Ground-state phase diagram of the 4-state Potts model on the Shastry–Sutherland lattice

The infinite Shastry–Sutherland lattice has sites (1,−2), (−2,−1), (2,1), (−1,2), repeated with periods (6,0) and (0,6), with metric R² = x² + y². Each site has one of 4 colours s, and H = Σ J δ(sᵢ, sⱼ), counting each pair once, with couplings labelled by symmetry class.

class | R² | example | pairs per site
1 | 8 | (4,−1) to (2,1) | 1/2
2 | 10 | (2,1) to (−1,2) | 2
3 | 20 | (−2,−1) to (2,1) | 1

Bound the ground-state energy per site, E₀, for all real J₁, J₂ and J₃.

With spatial averages P = ⟨δ(sᵢ, sⱼ)⟩, the energy per site is E = (1/2)J₁P₁ + 2J₂P₂ + J₃P₃. An inequality that holds in every state of a small cluster can be averaged over all the cluster's symmetry images. That makes it a linear constraint on these moments in any configuration, periodic or not. Below, a, b, c, … are the values on a cluster's sites, in order, and brackets give the classes of their pairs.

On the right triangle a (1,−2), b (2,1), c (−1,2) [ab, bc in class 2; ac in 3], weights 1, −1, 1 give ⟨Σ N²⟩ = 3 − 4P₂ + 2P₃ ≥ 1, or L₁ = 1 − 2P₂ + P₃ ≥ 0. Here N is the total weight of the sites of one colour, and 4 integers with a given sum have the least Σ N² when as equal as possible.
On the triangle a (2,1), b (−1,2), c (1,4) [bc in 1; ab, ac in 2], weights −1, 1, 1 give ⟨Σ N²⟩ = 3 + 2P₁ − 4P₂ ≥ 1, or L₂ = 1 + P₁ − 2P₂ ≥ 0.

These, with the obvious P₁ ≥ 0, 1 − P₁ ≥ 0, P₂ ≥ 0, P₃ ≥ 0 and 1 − P₃ ≥ 0, enclose a polytope with 8 vertices. As E is linear, its least value at a vertex bounds E₀ from below.

vertex | k with Lₖ = 0 | P₁ | P₂ | P₃ | E
I | 1, 2 | 1 | 1 | 1 | (J₁ + 4J₂ + 2J₃)/2
II | – | 1 | 0 | 1 | (J₁ + 2J₃)/2
III | 1, 2 | 0 | 1/2 | 0 | J₂
IV | – | 0 | 0 | 0 | 0
V | 1 | 1 | 1/2 | 0 | (J₁ + 2J₂)/2
VI | – | 1 | 0 | 0 | J₁/2
VII | 2 | 0 | 1/2 | 1 | J₂ + J₃
VIII | – | 0 | 0 | 1 | J₃

Periodic structures realize these:
I: colour 1 everywhere.
II: colour 1 where x ≡ 1 mod 2; otherwise colour 2 (4-site cell).
III: colour 1 where y ≡ 2 mod 3; otherwise colour 2 (4-site cell).
IV: colour 1 where x ≡ 4 mod 6; colour 2 for 5; colour 3 for 2; otherwise colour 4 (4-site cell).
V: colour 1 where x + y ≡ 1 mod 4; otherwise colour 2 (8-site cell).
VI: colour 1 where x + y ≡ 3 mod 12; colour 2 for 1, 5; colour 3 for 9; otherwise colour 4 (8-site cell).
VII: colour 1 where 3x + y ≡ 1, 11 mod 12; otherwise colour 2 (8-site cell).
VIII: colour 1 at (5,2), (1,4); colour 2 at (−2,−1), (2,1); colour 3 at (4,−1), (−4,1); otherwise colour 4, with periods (6,6), (6,−6) (8-site cell).

As all 8 are realized, the bound is always exact. A realized vertex is a ground state wherever no adjacent vertex (in brackets) is lower, for example:
II: J₂ ≥ 0 (I), J₃ ≤ 0 (VI), J₁ ≤ 0 (VIII).
III: J₁ + 2J₂ + 2J₃ ≥ 0 (I), J₂ ≤ 0 (IV), J₁ ≥ 0 (V), J₃ ≥ 0 (VII).
IV: J₂ ≥ 0 (III), J₁ ≥ 0 (VI), J₃ ≥ 0 (VIII).
V: J₂ + J₃ ≥ 0 (I), J₁ ≤ 0 (III), J₂ ≤ 0 (VI).
VI: J₃ ≥ 0 (II), J₁ ≤ 0 (IV), J₂ ≥ 0 (V).
VII: J₁ + 2J₂ ≥ 0 (I), J₃ ≤ 0 (III), J₂ ≤ 0 (VIII).
VIII: J₁ ≥ 0 (II), J₃ ≤ 0 (IV), J₂ ≥ 0 (VII).

The last table starts from the box in which each moment has its own range, and admits the Lₖ by cluster size. It counts the region's vertices and those that a structure realizes. The searches whose results were kept took under 0.01 s, with candidate clusters and inequalities already listed.

inequalities | vertices | realized | relative volume
none | 8 | 5 | 1.50
up to 3 sites | 8 | 8 | 1.00